Quantum Max Cut on a tree with 12 vertices

On 12 qubits, hᵢⱼ = (1 − SWAPᵢⱼ)/2 projects on a singlet. Bound the top eigenvalue λ of Σ hᵢⱼ over the 11 edges 1–2, 2–3, 2–7, 4–5, 5–6, 5–8, 7–8, 8–9, 9–10, 9–11, 11–12.

Bounds are rounded outwards (lower ones down, upper ones up). Percentages come from the printed bounds, and the share of λ that the matching achieves is rounded down.

Any state's score bounds λ from below. A maximum cut, {1,3,5,7,9,12} | {2,4,6,8,10,11}, takes every edge, and scores 11/2 as a product state. Singlets on the matching 2–3, 5–6, 7–8, 9–10, 11–12 leave 1/4 on the other edges, and score 5 + 6/4 = 6.5.

From above, a star of d edges has Σh ≤ (d+1)/2, so the positive parts of 2⟨h⟩ − 1 form a fractional matching. Its dual, yᵢ + yⱼ ≥ 1 with y = 1 on {2,5,7,9,11} (0 elsewhere), gives λ ≤ (11 + 5)/2 = 8.

Squares of Hermitian operators are nonnegative, and expand by h² = h and {hᵢⱼ, hᵢₖ} = (hᵢⱼ + hᵢₖ − hⱼₖ)/2.
  (2 − (h₁,₂ + h₂,₃ + h₂,₇))² = 4 − 2(h₁,₂ + h₂,₃ + h₂,₇) − 0.5(h₁,₃ + h₁,₇ + h₃,₇), weight 114
  (10 − 6(h₄,₅ + h₅,₆) − 3h₅,₈)² = 100 − 57(h₄,₅ + h₅,₆) − 33h₅,₈ − 18h₄,₆ − 9(h₄,₈ + h₆,₈), weight 4
  (8 − 2h₅,₈ − 6h₇,₈ − 3h₈,₉)² = 64 − 19h₅,₈ − 45h₇,₈ − 27h₈,₉ − 6h₅,₇ − 3h₅,₉ − 9h₇,₉, weight 5
  (4 − (h₈,₉ + h₉,₁₁) − 3h₉,₁₀)² = 16 − 5(h₈,₉ + h₉,₁₁) − 12h₉,₁₀ − 1.5(h₈,₁₀ + h₁₀,₁₁) − 0.5h₈,₁₁, weight 19
  (5 − 2h₉,₁₁ − 4h₁₁,₁₂)² = 25 − 12h₉,₁₁ − 20h₁₁,₁₂ − 4h₉,₁₂, weight 11
The weighted sum is ≥ 0, with constant 114×4 + 4×100 + 5×64 + 19×16 + 11×25 = 1755. Dropping non-edges, each coefficient of −h should reach 228:
  1–2, 2–3: 114×2 = 228
  2–7: 114×2 = 228
  4–5, 5–6: 4×57 = 228
  5–8: 4×33 + 5×19 = 227, short by 1
  7–8: 5×45 = 225, short by 3
  8–9: 5×27 + 19×5 = 230
  9–10: 19×12 = 228
  9–11: 19×5 + 11×12 = 227, short by 1
  11–12: 11×20 = 220, short by 8
Since h ≤ 1, λ ≤ (1755 + 13)/228 < 7.7544.

Diagonalization certifies 7.48115 ≤ λ ≤ 7.48116. Measured from the lower end, the stars are 6.9% off and these squares 3.7%. At level k of a hierarchy, a semidefinite program finds the best sum of squares of degree-k polynomials in Paulis or swaps:
  Pauli level 1 (47 moments): λ ≤ 11.0001, 47% off
  swap level 1 (823 moments, 0.5 s): λ ≤ 7.5155, 0.46% off
  Pauli level 2 (823 moments, 0.7 s): λ ≤ 7.4925, 0.15% off
  swap level 1 plus products of two edges (1395 moments, 2 s): λ ≤ 7.48152, 0.0049% off

Uncertified ⟨h⟩ at swap level 1 (in brackets, the top eigenstate), for one edge of each symmetry class: 0.70 (0.71) on 1–2, 0.56 (0.53) on 2–7, 0.72 (0.72) on 4–5, 0.51 (0.50) on 5–8, 0.81 (0.81) on 7–8, 0.52 (0.49) on 8–9, 0.86 (0.87) on 9–10, 0.49 (0.49) on 9–11, 0.93 (0.94) on 11–12.

Total spin 6 scores 0. For each lower total spin S, the top eigenvalue, and its bound from swap level 1 with ⟨hS²⟩ = S(S+1)⟨h⟩ imposed:
  S = 5, irrep [11,1], dimension 12 − 1 = 11: 2.463; bound 2.464
  S = 4, irrep [10,2], dimension 66 − 12 = 54: 4.453; bound 4.571
  S = 3, irrep [9,3], dimension 220 − 66 = 154: 6.205; bound 6.356
  S = 2, irrep [8,4], dimension 495 − 220 = 275: 7.002; bound 7.230
  S = 1, irrep [7,5], dimension 792 − 495 = 297: 7.435; bound 7.490
  S = 0, irrep [6,6], dimension 924 − 792 = 132: 7.481; bound 7.515
Only S = 0 and 1 have bounds reaching λ.

By the printed squares alone, the matching achieves 6.5/7.7544 ≥ 83.8% of λ.